Bounds on the magnetization curve of the spin-1 Heisenberg antiferromagnet on the frustrated bilayer kagome lattice, J = (1/4, 1, 1/4)

Spins 1 sit on the infinite frustrated bilayer kagome lattice. Its 2D cell has six sites (A1 to A6), and A3(−1,1) is A3 shifted by (−1,1) cells. Each cell's 27 bonds form three symmetry classes:
class 1, J₁ = 1/4: A1–A3, A1–A3(−1,1), A1–A5, A1–A5(0,1), A2–A4, A2–A4(1,−1), A2–A6, A2–A6(1,0), A3–A5, A3–A5(1,0), A4–A6, A4–A6(0,1) (in a layer, making separate nets)
class 2, J₂ = 1: A1–A4, A2–A3, A5–A6 (rungs, making dimers)
class 3, J₃ = 1/4: A1–A2, A1–A2(−1,1), A1–A6, A1–A6(0,1), A2–A5, A2–A5(1,0), A3–A4, A3–A4(1,−1), A3–A6, A3–A6(1,0), A4–A5, A4–A5(0,1) (diagonals between the layers, making a connected net)
H = Σ J Sᵢ·Sⱼ − h Σ Sᶻᵢ counts each bond once, with ħ = 1. Bound the ground-state energy per site e at every h ≥ 0, and the field h* at which all spins become polarized.

Decimal bounds and ranges are rounded outwards (lower ends down, upper ends up). Gaps come from the rounded bounds.

Let c₁, c₂, c₃ be the mean of ⟨S·S⟩ over each class, and m that of ⟨Sᶻ⟩. Then e = (1/2)c₁ + (1/2)c₂ + (1/2)c₃ − hm. A piece with total spin T has Tᶻ ≤ T, so any rising line under its levels, plotted against T, is an operator inequality in Tᶻ. Averaged over the piece's symmetry copies, it holds for these means in any state. S₁, S₂, … are a piece's spins as listed, and a sum of spins shares its letter with its quantum number.

The bond A1–A3 has levels −2, −1, 1 at T = 0, 1, 2, so c₁ ≥ max[−2, 2m − 2, 4m − 3].
The bond A1–A4 likewise gives c₂ ≥ max[−2, 2m − 2, 4m − 3].
The bond A1–A2 likewise gives c₃ ≥ max[−2, 2m − 2, 4m − 3].
(a) On the 6-site simplex {A1, A2, A3, A4, A5, A6}, T = S₁+…+S₆ gives (the sum of all pairs' products among S₁, S₂, S₃, S₄, S₅, S₆) = (1/2)T(T+1) − 6. Its lowest level for each T is −6, −5, −3, 0, 4, 9, 15 at T = 0, 1, 2, 3, 4, 5, 6, and Tᶻ averages to 6m. So
  6c₁ + 3c₂ + 6c₃ ≥ max[−6, 6m − 6, 12m − 7, 18m − 9, 24m − 12, 30m − 16, 36m − 21].

Minimizing e under these, with c₁ ≤ 1, c₂ ≤ 1, c₃ ≤ 1 and |m| ≤ 1, gives a broken line:
h | optimal c₁, c₂, c₃ | optimal m | e ≥
0 to 1 | 1, −2, −1 | 0 | −1
1 to 3/2 | 1, −5/3, −1 | 1/6 | −5/6 − (1/6)h
3/2 to 2 | 1, −4/3, −5/6 | 1/3 | −7/12 − (1/3)h
2 to 3 | 1, −1, −1/2 | 1/2 | −1/4 − (1/2)h
3 to 7/2 | 1, −1/3, −1/6 | 2/3 | 1/4 − (2/3)h
7/2 to 4 | 1, 1/3, 1/3 | 5/6 | 5/6 − (5/6)h
above 4 | 1, 1, 1 | 1 | 3/2 − h
As e is concave in h, and its slope is at least −1, only the corners need proof, each by a positive combination of the inequalities. For example:
  h = 0: e = (1/4)c₂ + (1/4)(2c₁ + c₂ + 2c₃) ≥ −1/2 − 1/2 = −1
  h = 2: e = (1/4)(c₂ − 2m) + (1/4)(2c₁ + c₂ + 2c₃ − 6m) ≥ −1/2 − 3/4 = −5/4
  h = 4: e = (1/4)(c₂ − 4m) + (1/4)(2c₁ + c₂ + 2c₃ − 12m) ≥ −3/4 − 7/4 = −5/2

Trial states give upper bounds. In the cone state the spins have azimuth 0° at A1, 0° at A2, 180° at A3, 180° at A4, 0° at A5, 180° at A6 in every cell, and one polar angle θ. So e ≤ −(1/2) sin²θ + (3/2) cos²θ − h cos θ, which is least at cos θ = (1/4)h, up to 1.
State 1 has each class-2 bond at its lowest level with T = Tᶻ = 0: c₁ = 0, c₂ = −2, c₃ = 0 and m = 0, so e ≤ −1.
State 2 has each class-2 bond at its lowest level with T = Tᶻ = 1: c₁ = 1/4, c₂ = −1, c₃ = 1/4 and m = 1/2, so e ≤ −1/4 − (1/2)h.
State 3 has all spins up: c₁ = 1, c₂ = 1, c₃ = 1 and m = 1, so e ≤ 3/2 − h.

The pieces are added one at a time below. Gaps are relative to 1.000, the size of the trial energy at h = 0. The last column is what the inequalities allow once e is at most the trial energy, before that is rounded.
h | e ≥ from bonds | with (a) | e ≤ | gap | m over its saturated value
0 | −3.000 | −1.000 | −1.000 (state 1) | 0% | ≤ 0.00
1 | −3.000 | −1.000 | −1.000 (state 1) | 0% | ≤ 0.17
2 | −3.000 | −1.250 | −1.250 (state 2) | 0% | 0.33 to 0.50
3 | −3.000 | −1.750 | −1.750 (state 2) | 0% | 0.50 to 0.67

For 0 < h < 1 the lower bound meets state 1, which proves a magnetization plateau at m = 0. For 2 < h < 3 the lower bound meets state 2, which proves a magnetization plateau at m = 1/2, or 1/2 of saturation. Above h = 4 the lower bound equals the polarized state's energy, so h* ≤ 4. The cone is lower than that state up to h = 4. So h* = 4 exactly.